CO¹³⁺ at a bond length of 0.15 in a magnetic field of 100, m = −1: a lower bound from the local energy, built term by term

An electron moves around two fixed nuclei on the z axis: A, of charge 8, at z = −0.075, and B, of charge 6, at z = 0.075. Its distances are a from A, b from B and ρ from the axis. A magnetic field of strength 100 is parallel to z. In the symmetric gauge, and with spin left out, it adds 100²/8 times the squared distance from the axis, and 100/2 times the angular momentum about it. E is the lowest level with angular momentum −1 about the z axis. In atomic units, without the constant Coulomb energy between A and B,
  H = −∇²/2 + V, with V = −8/a − 6/b − 50 + 1250ρ².
A large variational calculation gives E ≈ −14.1128 (computed), and the continuum for this symmetry starts at 50. The task is to prove a lower bound without a basis set.

Use the prolate spheroidal coordinates λ = 20(a + b)/3 and μ = 20(a − b)/3, and let p = λ² − μ², so that λ ≥ 1, −1 ≤ μ ≤ 1 and V = 225(1 − μ²)(λ² − 1)/32 − 50 − 560λ/(3p) + 80μ/(3p). The lowest state is unique and has no nodes beyond those that its symmetry forces, so it is χ times a function of λ and μ, where χ = x − iy. As ∇²χ = 0, ∇²(χf) = χΔf, where Δf = ∇²f + 2∇χ·∇f/χ. Then
  |∇λ|² = 1600(λ² − 1)/(9p), |∇μ|² = 1600(1 − μ²)/(9p), ∇λ·∇μ = 0, Δλ = 6400λ/(9p), Δμ = −6400μ/(9p).

The local energy of φ = χ exp(−S) is
  W = Hφ/φ = V + ΔS/2 − |∇S|²/2.
For any state ψ of this form, integration by parts gives ⟨ψ|H − W|ψ⟩ = ∫|∇ψ − ψ∇φ/φ|²/2 ≥ 0, so E ≥ inf W (Barta's inequality). Here S must be finite inside the region. It may have cusps, but no kink across a surface, which would add a delta function to W. W is concave in the coefficients of S, so optimizing them is a convex problem with one constraint for each configuration, and only a few constraints are active. Adding a multiple of f to S changes W at the rate Δf/2 − ∇S·∇f. It can raise the best bound by at most its coefficient times the sum of these rates, weighted by the active constraints' Lagrange multipliers. Limits are for ε → 0⁺. Where W diverges, the constraint is that its leading coefficient is not negative, and the rates are those of that coefficient. The rates use the printed coefficients. Multipliers and optimized values are only computed. The multipliers add up to 1, apart from those where W diverges, and negligible ones are left out. “Proved” means that W ≥ the bound, with its denominators cleared, was verified rigorously for all configurations by Bernstein subdivision. Proved bounds are rounded down, and the gaps and their percentages come from the bounds and E as printed.

Start with S = αλ + βμ, for which
  W = −800α²(λ² − 1)/(9p) − 800β²(1 − μ²)/(9p) + 225(1 − μ²)(λ² − 1)/32 − 50 + 80(40α − 21)λ/(9p) + 80(3 − 40β)μ/(9p).
With β = 0.07 and α = 0.53, E ≥ −75 is proved, which leaves a gap of 61 to the computed E.
At the optimum, the active constraints are:
  (1) λ = 6, μ = 1 (on the axis, 0.38 from B): W = −800α²/9 + 1280α/21 − 640β/63 − 1706/21, multiplier 1
  (2) λ = 1, μ = ε − 1 (at A): εW → 1600α/9 + 1600β/9 − 320/3, multiplier 0.12
  (3) λ = 1 + ε, μ = 1 (at B): εW → 1600α/9 − 1600β/9 − 80, multiplier 0.063
Constraint (1) lies on μ = 1, where
  W = −800α²/9 − 50 + 80(3 − 40β)/(9(λ² − 1)) + 80(40α − 21)λ/(9(λ² − 1)).

Each new term comes from a scan of simple ones, with constants sized from the variational wave function. Every candidate in turn is added, with all the coefficients roughly optimized, and one is picked by how much of the gap it closes, with a penalty for a long Δf. The other candidates shown are sampled afterwards, favouring those that gain, but leaving out any that beat it or nearly tie. Pairs of the candidates shown are tried too, though some may be skipped. A pair is kept only if it looks clearly better than those tried that include the term picked and have no tiny coefficient. The search also tries dropping a term that it added earlier, or changing any constant in it. These tries are reported only when they are adopted.

Round 1. About 70 candidates are tried for a term γf, including these:
  f = ln(10 + λ − μ), Δf = (6400(λ + μ)/(10 + λ − μ) + 1600(μ² − λ²)/(10 + λ − μ)²)/(9p).
  f = ln(4 − μ), Δf = (6400μ/(4 − μ) − 1600(1 − μ²)/(4 − μ)²)/(9p).
  f = (1 − μ²)(λ² − 1), Δf = 12800/9.
  f = λμ⁴, Δf = 6400λ(μ² − 2μ⁴)/(3p).
  f = μ⁴/λ², Δf = 3200(2μ²/λ² − μ⁴/λ⁴ − 5μ⁴/λ²)/(3p).
  f = (1 − μ²)(λ² − 1)/(10 + λ)², Δf = (12800(λ² − μ²)/(10 + λ)² + 25600(λ − λ³ − λμ² + λ³μ²)/(10 + λ)³ + 9600(1 − 2λ² − μ² + λ⁴ + 2λ²μ² − λ⁴μ²)/(10 + λ)⁴)/(9p).
  f = μ⁶, Δf = 3200(5μ⁴ − 9μ⁶)/(3p).
With all the coefficients optimized again:
  f | rates at (1), (2), (3) | weighted sum | best γ | bound
  ln(10 + λ − μ) | −1.94, 0, 35.6 | 0.30 | no gain (meaning under about 1% of what is left to gain)
  ln(4 − μ) | 3.4, −36, 59 | 2.8 | 1.7 | −72
  (1 − μ²)(λ² − 1) | 710, 0, 0 | 710 | 0.080 | −20
  λμ⁴ | −280, −530, −530 | −380 | −0.42 | −61
  μ⁴/λ² | −0.41, −1100, −1100 | −200 | no gain
  (1 − μ²)(λ² − 1)/(10 + λ)² | 2.8, 0, 0 | 2.8 | no gain
  μ⁶ | −61, −1100, −1100 | −260 | −0.026 | −73
Keep (1 − μ²)(λ² − 1), so that S = αλ + βμ + γ(1 − μ²)(λ² − 1).
With γ = 0.08, β = 0.1 and α = 0.55, E ≥ −20.4 is proved, which leaves a gap of 6.3.
At the optimum, the active constraints are:
  (1) λ = 2.55, μ = −0.22 (0.17 from A): multiplier 0.991
  (2) λ = 500, μ = 1 (on the axis, 37 from B): multiplier 0.009
  (3) λ = 1 + ε, μ = 1 (at B): εW → 1600α/9 − 1600β/9 − 80, multiplier 0.024

Round 2. About 70 candidates are tried for a term δf, including these:
  f = ln(λ² + μ²), Δf = 3200(2 + 3λ² + 3μ²)/(9(λ² + μ²)²).
  f = (1 − μ²)(λ² − 1)/(3 + λ), Δf = (12800(λ² − μ²)/(3 + λ) + 12800(λ − λ³ − λμ² + λ³μ²)/(3 + λ)² + 3200(1 − 2λ² − μ² + λ⁴ + 2λ²μ² − λ⁴μ²)/(3 + λ)³)/(9p).
  f = λ², Δf = 3200(5λ² − 1)/(9p). It makes ε²W → −3200δ²/9 at λ = 1/ε + 1, μ = 1, so δ = 0.
  f = (1 − μ²)(λ² − 1)/(10 + λ)².
  f = 1/(10 + λ − μ), Δf = (3200(λ² − μ²)/(10 + λ − μ)³ − 6400(λ + μ)/(10 + λ − μ)²)/(9p).
With all the coefficients optimized again:
  f | rates at (1), (2), (3) | weighted sum | best δ | bound
  ln(λ² + μ²) | −20, −0.39, 0 | −20 | −0.053 | −19.3
  (1 − μ²)(λ² − 1)/(3 + λ) | −19, 1.4, 0 | −19 | −0.23 | −17.0
  (1 − μ²)(λ² − 1)/(10 + λ)² | −0.62, 0.0027, 0 | −0.61 | −6.9 | −16.7
  1/(10 + λ − μ) | 0.123, 0.000376, −3.56 | 0.036 | 6.4 | −20.2
Keep (1 − μ²)(λ² − 1)/(10 + λ)², so that S = αλ + βμ + γ(1 − μ²)(λ² − 1) + δ(1 − μ²)(λ² − 1)/(10 + λ)².
With δ = −7, γ = 0.125, β = 0.076 and α = 0.55, E ≥ −16.9 is proved, which leaves a gap of 2.8.
At the optimum, the active constraints are:
  (1) λ = 3.26, μ = −0.22 (0.23 from A): multiplier 0.5
  (2) λ = 2.35, μ = −0.73 (0.12 from A): multiplier 0.38
  (3) λ = 1.9, μ = 1 (on the axis, 0.068 from B): multiplier 0.12

Round 3. About 60 candidates are tried for a term ηf, including these:
  f = ln(10 + λ + μ), Δf = (6400(λ − μ)/(10 + λ + μ) + 1600(μ² − λ²)/(10 + λ + μ)²)/(9p).
  f = μ/λ, Δf = −3200(μ/λ³ + 3μ/λ)/(9p).
  f = ln(30 + λ² − μ²), Δf = (6400(λ² − μ² − λ⁴ + μ⁴)/(30 + λ² − μ²)² − 3200(2 − 5λ² − 5μ²)/(30 + λ² − μ²))/(9p).
  f = ln(4 + μ), Δf = (1600(μ² − 1)/(4 + μ)² − 6400μ/(4 + μ))/(9p).
  f = ln(1 + μ²), Δf = (3200(1 − 5μ²)/(1 + μ²) + 6400(μ⁴ − μ²)/(1 + μ²)²)/(9p).
  f = ln(λ), Δf = 1600(1/λ² + 3)/(9p).
With all the coefficients optimized again:
  f | rates at (1), (2), (3) | weighted sum | best η | bound
  ln(10 + λ + μ) | −6.15, 7.12, 1.39 | −0.20 | −1.3 | −16.51
  μ/λ | −2.4, 15, −90 | −6.3 | −0.021 | −16.62
  ln(30 + λ² − μ²) | −10, 11, 31 | 2.9 | 0.64 | −15.27
  ln(4 + μ) | −0.45, 12, −27 | 1.1 | 1.0 | −16.33
  ln(1 + μ²) | 14, −37, −140 | −24 | −0.048 | −16.13
  ln(λ) | −30, 6.0, 60 | −5.5 | −0.062 | −16.39
Keep ln(30 + λ² − μ²), so that S = αλ + βμ + γ(1 − μ²)(λ² − 1) + δ(1 − μ²)(λ² − 1)/(10 + λ)² + η ln(30 + λ² − μ²).
With η = 0.64, δ = −7.4, γ = 0.1217, β = 0.086 and α = 0.4732, E ≥ −15.29 is proved, which leaves a gap of 1.2.
At the optimum, the active constraints are:
  (1) λ = 2.83, μ = −0.6 (0.17 from A): multiplier 0.69
  (2) λ = 3.8, μ = −0.2 (0.27 from A): multiplier 0.18
  (3) λ = 1.94, μ = 0.85 (0.082 from B): multiplier 0.08
  (4) λ = 1, μ = 0.18 (between A and B, 0.062 from B): multiplier 0.05
Constraint (4) lies on λ = 1, where
  W = 6400γ/9 + 6400δ/1089 − 50 + 80(40α − 21)/(9(1 − μ²)) + 80(3 − 40β)μ/(9(1 − μ²)) + 6400η/(9(1 − μ²)(31 − μ²)) + 6400ημ²/(9(1 − μ²)(31 − μ²)) − 1600η/(9(31 − μ²)) − 3200ημ²/(9(31 − μ²)²) − 800(β − 2ημ/(31 − μ²))²/9.

Round 4. About 55 candidates are tried for a term ζf, including these:
  f = (1 − μ²)(λ² − 1)/(3 + λ²), Δf = (12800(λ² − μ²)/(3 + λ²) − 3200(1 − 10λ² − μ² + 9λ⁴ + 10λ²μ² − 9λ⁴μ²)/(3 + λ²)² + 12800(λ² − 2λ⁴ − λ²μ² + λ⁶ + 2λ⁴μ² − λ⁶μ²)/(3 + λ²)³)/(9p).
  f = μ³/λ, Δf = 3200(3μ/λ − μ³/λ³ − 10μ³/λ)/(9p).
  f = λμ, Δf = 0.
  f = λ². It makes ε²W → −3200ζ²/9 at λ = 1/ε + 1, μ = 1, so ζ = 0.
  f = μ³, Δf = 3200(μ − 3μ³)/(3p).
With all the coefficients optimized again:
  f | rates at (1), (2), (3), (4) | weighted sum | best ζ | bound
  (1 − μ²)(λ² − 1)/(3 + λ²) | −4.7, −25, 66, 180 | 6.5 | 0.064 | −15.04
  μ³/λ | −5.0, −2.0, −92, 86 | −6.9 | −0.0078 | −15.25
  λμ | 54, 18, −78, −14 | 34 | 0.013 | −15.02
  μ³ | −8.7, −7.3, −160, 88 | −16 | −0.0038 | −15.24
Keep λμ, so that S = αλ + βμ + γ(1 − μ²)(λ² − 1) + δ(1 − μ²)(λ² − 1)/(10 + λ)² + η ln(30 + λ² − μ²) + ζλμ.
With ζ = 0.012, η = 0.66, δ = −7, γ = 0.1197, β = 0.072 and α = 0.47, E ≥ −15.05 is proved, which leaves a gap of 0.94.

In all, S = 0.47λ + 0.072μ + 0.1197(1 − μ²)(λ² − 1) − 7(1 − μ²)(λ² − 1)/(10 + λ)² + 0.66 ln(30 + λ² − μ²) + 0.012λμ
gives E ≥ −15.05. The gap is 1.5% of the first one, and 1.5% of the binding energy. Optimized, all the terms give −15.02, and leaving out one that was added earlier would give:
  without (1 − μ²)(λ² − 1): −51
  without (1 − μ²)(λ² − 1)/(10 + λ)²: −18.3
  without ln(30 + λ² − μ²): −16.5